Choosing moments to bound the energy of a 12-site piece of the triangular lattice in the Hubbard model

The sites, with one orbital each, lie on a triangular grid:

     1   2       3
   4       5   6   7
 8   9  10      11
      12

The 16 nearest-neighbour bonds are 1–2, 5–6–7, 8–9–10, 1–4, 2–5, 3–6, 3–7, 4–8, 4–9, 5–10, 6–11, 7–11, 9–12 and 10–12. The Hamiltonian is H = −t Σ hᵢⱼ + U Σ nᵢ↑nᵢ↓, where hᵢⱼ = Σσ (c†ᵢσ cⱼσ + h.c.) hops along a bond. Here t = −1 and U = 6, so energies are in units of |t|.

E₀ is the lowest energy of this finite lattice model with eight electrons. Which of 10 families of constraints raise a lower bound on it most cheaply?

Bounds are rounded outwards (lower ones down, upper ones up). Unless stated otherwise, gaps and percentages come from the printed numbers.

The one-electron levels are −2.200, −1.677, −1.414 (twice), −1, −0.679, 0, 0.108, 1.414 (twice), 2.606 and 2.843, so eight free electrons close a shell below a gap of 0.414, at a total of −13.41. With the interaction, the best determinant found, with Sᶻ = 2, gives E₀ ≤ −8.469, and a Lanczos vector of spin 1 over 245,025 determinants gives E₀ ≤ −9.514. Their difference, 1.045, serves as the correlation energy.

A ground state makes the matrix ⟨A†B⟩ positive semidefinite for A, B in any list of operators, and has ⟨A†(Σnᵢ − 8)⟩ = 0, so the least ⟨H⟩ under these conditions is a lower bound. The first list has 1, cᵢσ, nᵢ, nᵢ↑nᵢ↓, cᵢ↑cᵢ↓, the spins Sᵢ and their adjoints. Averaging over spin rotations and the symmetry (3↔11) leaves 413 unknown moments, and the bound is −13.354. No state has the optimal moments found. They make site 9 empty, single and double with probabilities p₀ = 0.000, p₁ = 1.000 and p₂ = 0.000, for which Cauchy–Schwarz limits √(⟨h₄₉⟩² + ⟨h₈₉⟩² + ⟨h₉,₁₀⟩² + ⟨h₉,₁₂⟩²) to √(8p₁)(√p₀ + √p₂) = 0.00, yet they have √(0.560² + 1.301² + 0.694² + 1.130²) = 1.94.

At site 4 the equations of motion are
  [c₄↑, H] = c₁↑ + c₈↑ + c₉↑ + 6n₄↓c₄↑,
  [n₄↓c₄↑, H] = 6n₄↓c₄↑ + (n₄↓c₁↑ − S⁻₄c₁↓ + c†₁↓c₄↑c₄↓) + (n₄↓c₈↑ − S⁻₄c₈↓ + c†₈↓c₄↑c₄↓) + (n₄↓c₉↑ − S⁻₄c₉↓ + c†₉↓c₄↑c₄↓).
They suggest some of these 10 candidates, each taken together with adjoints, spin-rotated images and i ↔ j:
- Hubbard operators: nᵢ↓cᵢ↑ on the 12 sites
- hops: Σσ c†ᵢσ cⱼσ on the 16 bonds
- triplet pairs: cᵢ↑cⱼ↑ on the 16 bonds
- spin-dressed electrons: Sᶻᵢcⱼ↑ + S⁻ᵢcⱼ↓ on the 16 bonds
- pair-dressed holes: c†ⱼ↓cᵢ↑cᵢ↓ on the 16 bonds
- electron triples: cᵢ↑cᵢ↓cⱼ↑ on the 16 bonds
- spin-dressed Hubbard operators: Sᶻᵢ(nⱼ↓ − ½)cⱼ↑ + S⁻ᵢ(nⱼ↑ − ½)cⱼ↓ on the 16 bonds
- distant charge dressings: nᵢcₖ↑ on the 17 pairs i, k two bonds apart
- distant pairs: cᵢσ cₖσ′ on the 17 pairs i, k two bonds apart
- three-site density matrices: ρ ⪰ 0 on the 22 connected triples

Each round tries every candidate left. The table gives the share of the remaining gap that it closes, and in brackets the moments that it adds. Of those that close at least 2% and a third of the round's largest share, the best per added moment is kept. A row ends when its family is kept, and too large means over 3500 moments. Nothing tried in round 5 reaches 2%, so we stop there. Figures for sets whose bounds aren't printed use unrounded values.

candidate | round 1 | round 2 | round 3 | round 4 | round 5
Hubbard operators | 49% (167)
hops | 5% (472) | 0% (444) | 2% (426) | 4% (310)
triplet pairs | 0% (94) | 0% (94) | 0% (94) | 0% (68) | 0% (68)
spin-dressed electrons | 0% (648) | 64% (844)
pair-dressed holes | 28% (610) | 5% (838) | 8% (1385) | too large | too large
electron triples | 0% (469) | 0% (441) | <0.1% (415) | 0.4% (272) | 1% (272)
spin-dressed Hubbard operators | 0% (712) | 38% (844) | 28% (1324) | too large | too large
distant charge dressings | 0.2% (737) | 5% (951) | 5% (1681) | too large | too large
distant pairs | 0.2% (405) | 0% (374) | <0.1% (374) | <0.1% (357) | <0.1% (328)
three-site density matrices | 65% (1397) | 55% (1308) | 33% (1084)

round | added | moments | largest block | seconds for the kept set | E₀ ≥ | gap/correlation energy
1 | Hubbard operators | 580 | 22 | 0.2 | −11.481 | 188%
2 | spin-dressed electrons | 1424 | 50 | 1.3 | −10.220 | 68%
3 | three-site density matrices | 2508 | 50 | 8.8 | −9.987 | 45%
4 | hops | 2818 | 50 | 11 | −9.970 | 44%

The spin-dressed electrons work together with the Hubbard operators: they raise the bound by under 0.001 in round 1, but by 1.261 in round 2. Once the spin-dressed electrons are in, the gain from three-site density matrices falls from 1.081 to 0.233. Leaving one family out of the final set multiplies its gap by 1.59 (Hubbard operators), 1.54 (spin-dressed electrons), 1.52 (three-site density matrices) and 1.04 (hops).

Here are some uncertified moments of the optima found, beside the symmetry-averaged trial state's. Spin correlations are left out where the energy needn't fix them yet.

moment | round 1 | round 2 | round 4 | trial state
⟨n₁⟩ | 0.601 | 0.639 | 0.629 | 0.659
⟨n₂⟩ | 0.665 | 0.612 | 0.590 | 0.553
⟨n₃⟩ | 0.524 | 0.606 | 0.663 | 0.706
⟨n₄⟩ | 0.728 | 0.682 | 0.669 | 0.671
⟨n₅⟩ | 0.591 | 0.649 | 0.649 | 0.669
⟨n₁↑n₁↓⟩ | 0.005 | 0.018 | 0.017 | 0.021
⟨n₂↑n₂↓⟩ | 0.007 | 0.012 | 0.012 | 0.014
⟨n₃↑n₃↓⟩ | 0.005 | 0.009 | 0.012 | 0.013
⟨n₄↑n₄↓⟩ | 0.007 | 0.019 | 0.020 | 0.027
⟨n₅↑n₅↓⟩ | 0.008 | 0.026 | 0.028 | 0.033
⟨h₁₂⟩ | −1.000 | −0.908 | −0.886 | −0.815
⟨h₁₄⟩ | −0.878 | −0.938 | −0.918 | −0.943
⟨h₂₅⟩ | −0.814 | −0.813 | −0.799 | −0.807
⟨h₃₆⟩ | −0.667 | −0.678 | −0.660 | −0.658
⟨h₃₇⟩ | −0.808 | −0.773 | −0.789 | −0.779
⟨S₁·S₂⟩ | – | −0.118 | −0.087 | −0.082
⟨S₁·S₄⟩ | – | −0.219 | −0.182 | −0.227
⟨S₂·S₅⟩ | – | −0.097 | −0.095 | −0.086
⟨S₃·S₆⟩ | – | −0.057 | −0.073 | −0.085

The mean occupations per one-electron orbital, each rounded on its own, are:

level | round 1 | round 2 | round 4 | trial state
−2.200 | 1.691 | 1.779 | 1.767 | 1.712
−1.677 | 1.509 | 1.573 | 1.559 | 1.518
−1.414 | 1.396 | 1.398 | 1.400 | 1.364
−1.000 | 1.064 | 0.861 | 0.782 | 0.968
−0.679 | 0.870 | 0.511 | 0.474 | 0.351
0.000 | 0.048 | 0.126 | 0.234 | 0.258
0.108 | 0.019 | 0.147 | 0.156 | 0.191
1.414 | 0.001 | 0.056 | 0.068 | 0.084
2.606 | 0.002 | 0.049 | 0.049 | 0.055
2.843 | 0.001 | 0.045 | 0.043 | 0.053

With the multipliers checked in interval arithmetic, the families kept give −9.970 ≤ E₀ ≤ −9.514. For other values of U, here is the bracket with the first list and Hubbard operators, and the share of it that one more family closes. Families that would need 1800 moments or more in the original model are left out.

U | −8 | −2 | 1 | 2 | 4 | 8 | 16
E₀ ≤ | −35.921 | −17.174 | −12.155 | −11.227 | −10.085 | −9.164 | −8.559
E₀ ≥ | −37.103 | −17.809 | −12.443 | −12.021 | −11.649 | −11.388 | −11.231
hops | 0% | 0% | 0% | 0% | 0% | 0% | 0%
triplet pairs | 0% | 0% | 0% | 0% | 0% | 0% | 0%
spin-dressed electrons | 22% | 32% | 68% | 63% | 62% | 65% | 66%
pair-dressed holes | 23% | 17% | 18% | 12% | 8% | 4% | 2%
electron triples | 0% | 0% | 0% | 0% | 0% | 0% | 0%
spin-dressed Hubbard operators | 9% | 8% | 26% | 26% | 32% | 42% | 51%
distant charge dressings | 7% | 6% | 10% | 6% | 5% | 5% | 4%
distant pairs | 0% | 0% | 0% | 0% | 0% | 0% | 0%